Ground-state bootstrap of a soft mode with three components

On the whole of ℝ³, with ħ = 1, H = ½(p_x² + p_y² + p_z²) + V and
  V = 3(x² + y² + z²) + 0.1(x² + y² + z²)² − 0.25(xy + yz + xz).
Bound the ground energy E₀ on both sides.

Bounds, including derived ones, are rounded outwards (lower ones down, upper ones up). Widths, growth factors and percentages come from the printed numbers, and keep two significant digits.

Expanded, V = 0.1x⁴ + 0.2x²y² + 0.2x²z² + 0.1y⁴ + 0.2y²z² + 0.1z⁴ + 3x² − 0.25xy − 0.25xz + 3y² − 0.25yz + 3z². The ground state is invariant under (x, y, z) → (−x, −y, −z), (y, z) → (z, y) and (x, y) → (y, x). The partial derivatives of V are
  V_x = 0.4x³ + 0.4xy² + 0.4xz² + 6x − 0.25y − 0.25z
  V_y = 0.4x²y + 0.4y³ + 0.4yz² − 0.25x + 6y − 0.25z
  V_z = 0.4x²z + 0.4y²z + 0.4z³ − 0.25x − 0.25y + 6z
Stationarity, ⟨[H, O]⟩ = 0, gives
  O = xp_x: ⟨p_x²⟩ = 0.4⟨x⁴⟩ + 0.4⟨x²y²⟩ + 0.4⟨x²z²⟩ + 6⟨x²⟩ − 0.25⟨xy⟩ − 0.25⟨xz⟩
So E₀ = ⟨ε⟩, with ε = 0.3x⁴ + 0.6x²y² + 0.6x²z² + 0.3y⁴ + 0.6y²z² + 0.3z⁴ + 6x² − 0.5xy − 0.5xz + 6y² − 0.5yz + 6z².

Every state has ⟨O†O⟩ ≥ 0, and the ground state also has ⟨O†[H, O]⟩ ≥ 0, as O cannot lower its energy. For O = ∂_x + W, with a polynomial W, these are ⟨P⟩ ≥ 0 and ⟨N⟩ ≥ 0, where
  P = xV_x + W² − W_x, N = ½V_xx − 2WV_x + 0.5|∇W|², and likewise in the other variables.

From below:
  O = ∂_x + 2.5x − 0.05y − 0.05z: P₁ = 0.4x⁴ + 0.4x²y² + 0.4x²z² + 12.25x² − 0.5xy − 0.5xz + 0.0025y² + 0.005yz + 0.0025z² − 2.5
  O = ∂_y − 0.05x + 2.5y − 0.05z: P₂ = 0.4x²y² + 0.4y⁴ + 0.4y²z² + 0.0025x² − 0.5xy + 0.005xz + 12.25y² − 0.5yz + 0.0025z² − 2.5
  O = ∂_z − 0.05x − 0.05y + 2.5z: P₃ = 0.4x²z² + 0.4y²z² + 0.4z⁴ + 0.0025x² + 0.005xy − 0.5xz + 0.0025y² − 0.5yz + 12.25z² − 2.5
  ε − 0.5P₁ − 0.5P₂ − 0.5P₃ = 0.1x⁴ + 0.2x²y² + 0.2x²z² + 0.1y⁴ + 0.2y²z² + 0.1z⁴ − 0.1275x² − 0.0025xy − 0.0025xz − 0.1275y² − 0.0025yz − 0.1275z² + 3.75
This equals 3.706 + vᵀGv, where the positive pivots of G's Gaussian elimination show that it is a sum of squares:
  v = (z², yz, y², xz, xy, x², 1), G = [0.1, 0, 0.095, 0, 0.003, 0.095, −0.06375; 0, 0.01, 0, −0.003, −0.0029, 0.003, −0.00125; 0.095, 0, 0.1, 0.0029, 0, 0.095, −0.06375; 0, −0.003, 0.0029, 0.01, −0.003, 0, −0.00125; 0.003, −0.0029, 0, −0.003, 0.01, 0, −0.00125; 0.095, 0.003, 0.095, 0, 0, 0.1, −0.06375; −0.06375, −0.00125, −0.06375, −0.00125, −0.00125, −0.06375, 0.044], pivots ≈ 0.10, 0.010, 0.0098, 0.0082, 0.0071, 0.0064, 0.0017
Hence E₀ ≥ 3.706.

From above:
  O = ∂_x + 2.5x: N₄ = −2x⁴ − 2x²y² − 2x²z² − 29.4x² + 1.25xy + 1.25xz + 0.2y² + 0.2z² + 6.125
  O = ∂_y + 2.5y: N₅ = −2x²y² − 2y⁴ − 2y²z² + 0.2x² + 1.25xy − 29.4y² + 1.25yz + 0.2z² + 6.125
  O = ∂_z + 2.5z: N₆ = −2x²z² − 2y²z² − 2z⁴ + 0.2x² + 1.25xz + 0.2y² + 1.25yz − 29.4z² + 6.125
  −ε − 0.202N₄ − 0.202N₅ − 0.202N₆ = 0.104x⁴ + 0.208x²y² + 0.208x²z² + 0.104y⁴ + 0.208y²z² + 0.104z⁴ − 0.142x² − 0.005xy − 0.005xz − 0.142y² − 0.005yz − 0.142z² − 3.71175
This equals −3.765 + vᵀGv:
  v = (z², yz, y², xz, xy, x², 1), G = [0.104, 0, 0.095, 0, 0.005, 0.095, −0.071; 0, 0.018, 0, −0.005, −0.0053, 0.005, −0.0025; 0.095, 0, 0.104, 0.0053, 0, 0.095, −0.071; 0, −0.005, 0.0053, 0.018, −0.005, 0, −0.0025; 0.005, −0.0053, 0, −0.005, 0.018, 0, −0.0025; 0.095, 0.005, 0.095, 0, 0, 0.104, −0.071; −0.071, −0.0025, −0.071, −0.0025, −0.0025, −0.071, 0.05325], pivots ≈ 0.10, 0.018, 0.017, 0.015, 0.013, 0.012, 0.0012
Hence E₀ ≤ 3.765.

Give weight 1 to x, y and z and weight 2 to each momentum. Both conditions, for all O up to a total weight, and stationarity, for products of two such O, form a semidefinite program in the moments. Its least and greatest ⟨H⟩ bound E₀, and its duals are checked exactly. The width between the bounds is relative to the zero-point energy, E₀ − min V ≈ 3.73.

constraints | free moments | lower | upper | width | seconds
⟨V⟩ with position moments only | 6 | −0.0001 | none | — | 0.02
weight 2, without ⟨O†[H, O]⟩ ≥ 0 | 6 | 3.709 | none | — | 0.03
weight 2 (13 operators) | 6 | 3.709 | 3.758 | 0.013 | 0.06
weight 3 (32 operators) | 15 | 3.7331011 | 3.73330 | 5.3×10⁻⁵ | 0.1
weight 4 (71 operators) | 29 | 3.73310321 | 3.73310325 | 1.1×10⁻⁸ | 0.6

Trial states give E₀ ≤ 3.7347 (Hartree product) and E₀ ≤ 3.73310322 (24 oscillator states a variable). The bootstrap's upper bound passes the first at weight 3.

With constraints left out at weight 3, each bound's distance from the opposite end of the best interval, [3.73310321, 3.73310322], grows by the factor in brackets:

restriction | lower | upper
momenta appear in no product | 3.733038 (×31) | 3.758 (×130)
no O above weight 2 mixes three variables | 3.7331011 (×1.0) | 3.73330 (×1.0)
⟨O†O⟩ only without momenta | 2.35 (×6.5×10⁵) | 3.758 (×130)
⟨O†[H, O]⟩ ≥ 0 only to weight 2, stationarity kept | 3.709 (×11000) | 3.758 (×130)
⟨O†O⟩ only to weight 2 | 3.709 (×11000) | 3.758 (×130)

The same constraints bound other means. The further columns are uncertified.

mean of | certified at weight 3 | a loose optimum at weight 2, without ⟨O†[H, O]⟩ ≥ 0 | Hartree product state
x² | [0.19794, 0.19799] | 0.20 | 0.20
xy | [0.003937, 0.003954] | 0.0041 | 0 within 10⁻⁴
x⁴ | [0.11687, 0.11737] | 0.072 | 0.12
p_x² | [1.26385, 1.26400] | 1.25 | 1.26

The variance of x is at least 0.197, so the dipole sum rule makes its polarizability at least 4 × 0.197² ≥ 0.155. A Gaussian with variances 0.2, 0.2 and 0.2 gives E₀ ≤ 3.73500, above the best upper bound by 0.051% of the zero-point energy. The harmonic approximation min V + ½Σω, with min V ≈ 0 and ω ≈ 2.345, 2.5, 2.5, gives 3.6725, which is provably too low.